Vibrational levels v = 0 to 6 of ⁷¹Ga³⁷Cl

The ¹Σ⁺ state of ⁷¹Ga³⁷Cl, not rotating, is modelled in cm⁻¹ on the whole line by

H = −1.36 d²/dx² + V, V = 24900y² + 2700y⁴ + 2200y⁵ + 500y⁶, y = 1 − e⁻ˣ < 1.

Here x = 1.4(r − 2.211) for a bond length r in Å, and the reduced mass 24.3 u gives the kinetic coefficient K = 1.36. V was fitted to CCSD(T)/def2-TZVPP energies from 2.01 to 2.59 Å (rms error 0.3 cm⁻¹ about its unrounded minimum) and made to keep a single well outside that range; the rounded numbers define H.

Enclose the eigenvalues E₀ < … < E₆. Could a single Morse curve have these 7 levels? All claims are about this model, not about experiment.

Bounds, including derived ones and any figure marked "at least", are rounded outwards (lower ones down, upper ones up). Unless stated otherwise, widths and differences come from the printed numbers.

A lower bound on E₆ from a trial function needs one on E₇ first. The Morse curve M = 25200(y + 0.0002)² − 10 lies under V, since V − M ≈ 9.999 − 10.08y − 300y² + 2700y⁴ + 2200y⁵ + 500y⁶ is never negative for y ≤ 1 (Sturm's theorem). Its levels, 370.328(v + ½) − 1.36(v + ½)² − 10, are lower bounds by the min–max principle: E₀ ≥ 174.8, E₁ ≥ 542.4, E₂ ≥ 907.3, E₃ ≥ 1269.4, E₄ ≥ 1628.9, E₅ ≥ 1985.6, E₆ ≥ 2339.6 and E₇ ≥ 2690.9.

As trial functions take φ_v = exp(−(135.52 − v)x − 136e⁻ˣ) L_v^(271.04 − 2v)(272e⁻ˣ), with L a Laguerre polynomial. They are the eigenfunctions of a Morse curve close to 25155(y + 0.000147)², and their mean energies ε and variances σ² are rational. Kato's inequalities, ε − σ²/(β − ε) ≤ E_v ≤ ε + σ²/(ε − α) for E_(v−1) ≤ α < ε < β ≤ E_(v+1), pass each level's best bound so far to its neighbour. Going down, the first step is 2344.70855 − 12.312/(2690.9 − 2344.70855) for E₆. Going up from E₀ ≤ 183.7938, the first step is 549.56535 + 2.741/365.77155 for E₁.

v | ε | σ² | lower | upper
0 | 183.79378 | 1.252 | 183.7903 | 183.7938
1 | 549.56535 | 2.741 | 549.5578 | 549.5729
2 | 913.07337 | 4.4770 | 913.0609 | 913.0857
3 | 1274.33005 | 5.2474 | 1274.3154 | 1274.3446
4 | 1633.34720 | 5.2994 | 1633.3323 | 1633.3620
5 | 1990.13632 | 6.4729 | 1990.1180 | 1990.1545
6 | 2344.70855 | 12.312 | 2344.6729 | 2344.7433

Lehmann's method uses all functions at once: if (H − λ)(H − 2690.9) is negative on a j-dimensional space, at least j levels lie between λ and 2690.9, and as at most 7 lie below that, E_(7−j) > λ. Take exp(−(129.52 + k)x − 136e⁻ˣ) for k = 0, …, N − 1, which span φ₀ to φ₆ at N = 7. With Ritz values from above, the widths for some of the levels, in parts per million of the fundamental (365.8 cm⁻¹), are as follows. The first row is the table above, and the others are taken before rounding. Only the first row's time includes optimizing the exponents.

functions | E₀ | E₁ | E₃ | E₄ | E₅ | E₆ | time
one each | 9.6 | 41 | 80 | 81 | 100 | 190 | 700 ms
N = 7 | <0.001 | 0.0032 | 0.91 | 7.4 | 18 | 85 | 9 ms
N = 11 | <0.001 | <0.001 | <0.001 | <0.001 | 0.0034 | 6.5 | 10 ms
N = 15 | <0.001 | <0.001 | <0.001 | <0.001 | <0.001 | <0.001 | 20 ms

For v = 3 and 4, ε is provably below E_v (by up to 0.00078), so the mean alone would have been a false upper bound. The best of these enclosures for ⁷¹Ga³⁷Cl, rounded outwards, are:

v | E_v | E_v − 2E_(v−1) + E_(v−2)
0 | [183.79174, 183.79175] | –
1 | [549.56210, 549.56211] | –
2 | [913.07149, 913.07150] | [−2.26099, −2.26095]
3 | [1274.33021, 1274.33022] | [−2.25069, −2.25065]
4 | [1633.34798, 1633.34799] | [−2.24097, −2.24093]
5 | [1990.13394, 1990.13395] | [−2.23183, −2.23179]
6 | [2344.69671, 2344.69672] | [−2.22321, −2.22317]

A Morse spectrum has equal second differences, so these levels are not one. Extrapolating it from the lowest three gives 15E₂ − 24E₁ + 10E₀ for v = 6. That lies in [2344.49911, 2344.49960], and is too low by at least 0.19 cm⁻¹.

Gaps and ratios use the printed bounds unless stated. Intermediate decimals and uncertified values are each rounded from full precision.